Bounds on the lowest ²Σ⁺ and ⁴Σ⁺ levels of He₂H₃⁴⁺ (line, R = 1.5 bohr)

Three electrons move in the continuum around fixed nuclei: He(1), H(1), He(2), H(2) and H(3) lie on a line in that order, with spacing R, where R = 1.5. In atomic units Ĥ = h₁ + h₂ + h₃ + 1/r₁₂ + 1/r₁₃ + 1/r₂₃, with h = −∇²/2 − 2/r_He(1) − 1/r_H(1) − 2/r_He(2) − 1/r_H(2) − 1/r_H(3). Energies omit the nuclear repulsion, 1/1.5 + 3·2/1.5 + 1/3 + 2/3 + 4/3 + 1/4.5 + 2/4.5 + 2/6 = 8. The point group is C∞v, of whose rotations about the z axis only multiples of 45° are used to sort the states. In each of the sectors ²Σ⁺ (totally symmetric) and ⁴Σ⁺, the levels are E₀ ≤ E₁ ≤ …, with each multiplet counted once. Enclose E₀.

Bounds are rounded outwards (lower ones and ρ down, upper ones up). Percentage gaps come from the printed numbers.

The simplest bound unites the centres. With the hydrogen-like g_A = −∇²/2 − 7/r_A, h = (2/7)g_He(1) + (1/7)g_H(1) + (2/7)g_He(2) + (1/7)g_H(2) + (1/7)g_H(3), so dropping the repulsion and filling each g's shells gives at least −55.125 for doublets (1s² 2s) and −36.75 for quartets (1s 2s 2p). The states of h below −1.23 are counted by the eigenvalues above 1 of its Birman–Schwinger kernel. Expanding that in 1925 Sturmians, with a bound on the rest, shows that eigenvalue number 24 is at most 0.985, so there are only 23: 9×σ + 5×π + 2×δ. Gaussian orbitals |i⟩ approximate those, and 4×σ + 3×π more allow for correlation. Bounds on their residuals prove h ≥ Σ eᵢ|i⟩⟨i| − 1.23(1 − P), where P projects on all 33. These are the main ones used below, with their radius about the centre of charge, their mean inverse distance from each kind of centre (which shows where they sit) and their e:

orbital | √⟨r²⟩ | ⟨1/r_He(1)⟩ | ⟨1/r_H(1)⟩ | ⟨1/r_He(2)⟩ | ⟨1/r_H(2)⟩ | ⟨1/r_H(3)⟩ | e
1σ | 0.990 | 0.37 | 0.74 | 1.93 | 0.66 | 0.33 | −4.366
2σ | 2.41 | 1.77 | 0.83 | 0.46 | 0.27 | 0.19 | −3.824
3σ | 2.02 | 0.60 | 0.80 | 0.66 | 0.87 | 0.45 | −3.029
4σ | 2.33 | 0.55 | 0.75 | 0.76 | 0.76 | 0.57 | −2.665
1π | 1.9 | 0.38 | 0.59 | 0.67 | 0.45 | 0.28 | −2.391
5σ | 2.9 | 0.27 | 0.39 | 0.57 | 0.51 | 0.70 | −1.989
6σ | 3.0 | 0.36 | 0.50 | 0.46 | 0.58 | 0.55 | −1.875
1δ | 2.8 | 0.31 | 0.41 | 0.42 | 0.34 | 0.25 | −1.591

Without repulsion a configuration has its bare energy, the sum of its e. Bazley's projection restores part of the repulsion: by Cauchy–Schwarz, 1/r₁₂ is at least the operator that is (Q r₁₂ Q)⁻¹ on a set Q of orbital pairs and 0 elsewhere. One use of it is to split Ĥ into pairs, as half the sum of hᵢ + hⱼ + 2/rᵢⱼ. Each term is then above −7.458 (³Σ⁺) as a triplet and −7.475 (¹Σ⁺) as a singlet. That gives (3/4)(−7.458 − 7.475) ≥ −11.200 for doublets, which have on average 3/2 pairs of each kind, and (3/2)(−7.458) ≥ −11.187 for quartets, whose three pairs are all triplets. With the three projected repulsions kept together, a state with an electron outside P is only known to lie above the other two electrons' bound plus that electron's −1.23. That is a ceiling on the bounds, at −7.890 − 1.23 = −9.120 for doublets and −7.815 − 1.23 = −9.045 for quartets. With all pairs in Q, the sectors with the lowest bounds are:

sector | lowest configuration | bare | configurations | E₀ ≥
²Σ⁺ | (1σ)² 2σ | −4.366 − 4.366 − 3.824 = −12.556 | 1740 | −10.793
²Π | (1σ)² 1π | −4.366 − 4.366 − 2.391 = −11.123 | 2344 | −9.353
²Δ | (1σ)² 1δ | −4.366 − 4.366 − 1.591 = −10.323 | 1436 | ceiling
²Σ⁻ | 1σ (1π)² | −4.366 − 2.391 − 2.391 = −9.148 | 1012 | ceiling
⁴Σ⁺ | 1σ 2σ 3σ | −4.366 − 3.824 − 3.029 = −11.219 | 719 | −10.000
⁴Π | 1σ 2σ 1π | −4.366 − 3.824 − 2.391 = −10.581 | 1088 | −9.314
⁴Δ | 1σ 2σ 1δ | −4.366 − 3.824 − 1.591 = −9.781 | 650 | ceiling
⁴Σ⁻ | 1σ (1π)² | −4.366 − 2.391 − 2.391 = −9.148 | 563 | ceiling

The next bare energies in ²Σ⁺ are 1σ (2σ)² at −12.014, (1σ)² 3σ at −11.761 and (1σ)² 4σ at −11.397. The next bare energies in ⁴Σ⁺ are 1σ 2σ 4σ at −10.855, 1σ 2σ 5σ at −10.179 and 1σ 2σ 6σ at −10.065. With Q limited to pairs of the lowest orbitals (33 s in all), the ceiling and the first two levels' bounds are:

orbitals | ²Σ⁺ ceiling | E₀ ≥ | E₁ ≥ | ⁴Σ⁺ ceiling | E₀ ≥ | E₁ ≥
2 | −9.162 | −10.962 | −10.930 | −9.067 | −10.867 | −10.503
3 | −9.152 | −10.910 | −10.588 | −9.055 | −10.491 | −10.049
4 | −9.147 | −10.874 | −10.396 | −9.051 | −10.035 | −9.811
7 | −9.138 | −10.859 | −10.393 | −9.050 | −10.029 | −9.696
11 | −9.137 | −10.850 | −10.373 | −9.048 | −10.017 | −9.628
23 | −9.133 | −10.837 | −10.363 | −9.047 | −10.011 | −9.606
27 | −9.128 | −10.824 | −10.343 | −9.046 | −10.004 | −9.591
33 | −9.120 | −10.793 | −10.328 | −9.045 | −10.000 | −9.576

For a normalized ψ of K symmetrized correlated Gaussians, λ = ⟨Ĥ⟩ is an upper bound and r = (Ĥ − λ)ψ is the residual. If λ < ρ ≤ E₁, then (Ĥ − E₀)(Ĥ − ρ) ≥ 0, which gives Temple's E₀ ≥ λ − ‖r‖²/(ρ − λ). Even with half its kinetic energy, h is certified to stay above −7.7. So with T the electrons' kinetic energy and any s > 0, Ĥ + c ≥ (T + s)/2 for c = 23.1 + s/2. Dividing the product by Ĥ + c discounts the residual's short wavelengths, and gives the weighted bound E₀ ≥ λ − μ(ρ + c)/(ρ − λ) for a certified μ ≥ 2⟨r|(T + s)⁻¹|r⟩. Both norms are rounded up far enough to cover the rounding of λ.

²Σ⁺ has ρ = −10.328, s = 5 and c = 25.6:

K | λ | ‖r‖² | μ | Temple's bound | weighted bound | seconds
4 | −10.504 | 10.8 | 0.251 | −71.9 | −32.284 | 0.2
8 | −10.606 | 8.07 | 0.131 | −39.7 | −17.803 | 0.4
16 | −10.662 | 6.48 | 0.0652 | −30.1 | −13.644 | 1.0
32 | −10.689 | 3.75 | 0.0289 | −21.1 | −11.912 | 3.0
64 | −10.701 | 2.39 | 0.0111 | −17.11 | −11.156 | 11
128 | −10.706 | 1.61 | 0.00340 | −14.97 | −10.844 | 33
256 | −10.7073 | 0.864 | 0.000956 | −12.99 | −10.7458 | 140

In the last row ρ − λ = 0.3793, so the weighted bound subtracts 0.000956·15.272/0.3793 ≤ 0.0385.

⁴Σ⁺ has ρ = −9.576, s = 5 and c = 25.6:

K | λ | ‖r‖² | μ | Temple's bound | weighted bound | seconds
4 | −9.715 | 9.69 | 0.280 | −79.5 | −41.994 | 0.1
8 | −9.837 | 6.95 | 0.136 | −36.5 | −18.187 | 0.3
16 | −9.916 | 5.64 | 0.0859 | −26.6 | −13.965 | 0.6
32 | −9.953 | 4.15 | 0.0352 | −21.0 | −11.450 | 1.9
64 | −9.968 | 2.44 | 0.0129 | −16.20 | −10.496 | 6.5
128 | −9.973 | 1.35 | 0.00341 | −13.38 | −10.111 | 25
256 | −9.9749 | 0.737 | 0.000830 | −11.83 | −10.0083 | 100

In the last row ρ − λ = 0.3989, so the weighted bound subtracts 0.000830·16.024/0.3989 ≤ 0.0334.

Here are the lower bounds together. In brackets is each one's gap to the best upper bound, relative to the ionization energy (the ion's ground energy, from a separate trial function, less this level's upper bound: −7.867 + 10.707 = 2.840 for ²Σ⁺) and the mean electron repulsion (1.128 for ⁴Σ⁺).

method | ²Σ⁺ | ⁴Σ⁺
united centres | −55.125 (1564%) | −36.75 (2374%)
bare | −12.556 (65%) | −11.219 (110%)
pairs | −11.200 (17%) | −11.187 (107%)
Bazley, 33 orbitals | −10.793 (3.0%) | −10.000 (2.2%)
Temple | −12.99 (80%) | −11.83 (164%)
weighted | −10.7458 (1.4%) | −10.0083 (3.0%)
E₀ ∈ | [−10.7458, −10.7073] | [−10.000, −9.9749]

⁴Σ⁺ − ²Σ⁺ is in [0.7073, 0.7709], and the first row whose bound on ⁴Σ⁺ proves that order is "Bazley, 33 orbitals". Adding 8 for the centres puts ²Σ⁺ above −2.746, at least 2.101 above separated ground-state He + He⁺ + H⁺ + H⁺ + H⁺ (at most −(2 − 5/16)² − 2 ≤ −4.847, by a screened 1s² trial function). Adding 8 for the centres puts ⁴Σ⁺ above −2.000, at least 2.500 above separated ground-state He⁺ + He⁺ + H + H⁺ + H⁺ (−2 − 2 − 1/2 = −4.5). The lowest doublet is ²Σ⁺, as the same methods give ²Π ≥ −9.353 and at least −9.120 in every other sector. The lowest quartet is ⁴Σ⁺, as the same methods give ⁴Π ≥ −9.314 and at least −9.045 in every other sector. The last trial functions have these means, which are not bounds (Σ runs over the electrons or their pairs, and equivalent centres are averaged):

state | kinetic energy | r₁₂ | Σ1/rᵢⱼ | Σ1/r_He(1) | Σ1/r_H(1) | Σ1/r_He(2) | Σ1/r_H(2) | Σ1/r_H(3)
²Σ⁺ | 4.998 | 2.51 | 1.668 | 2.640 | 2.153 | 3.701 | 1.666 | 0.873
⁴Σ⁺ | 5.004 | 3.23 | 1.128 | 2.557 | 1.946 | 2.888 | 2.012 | 1.259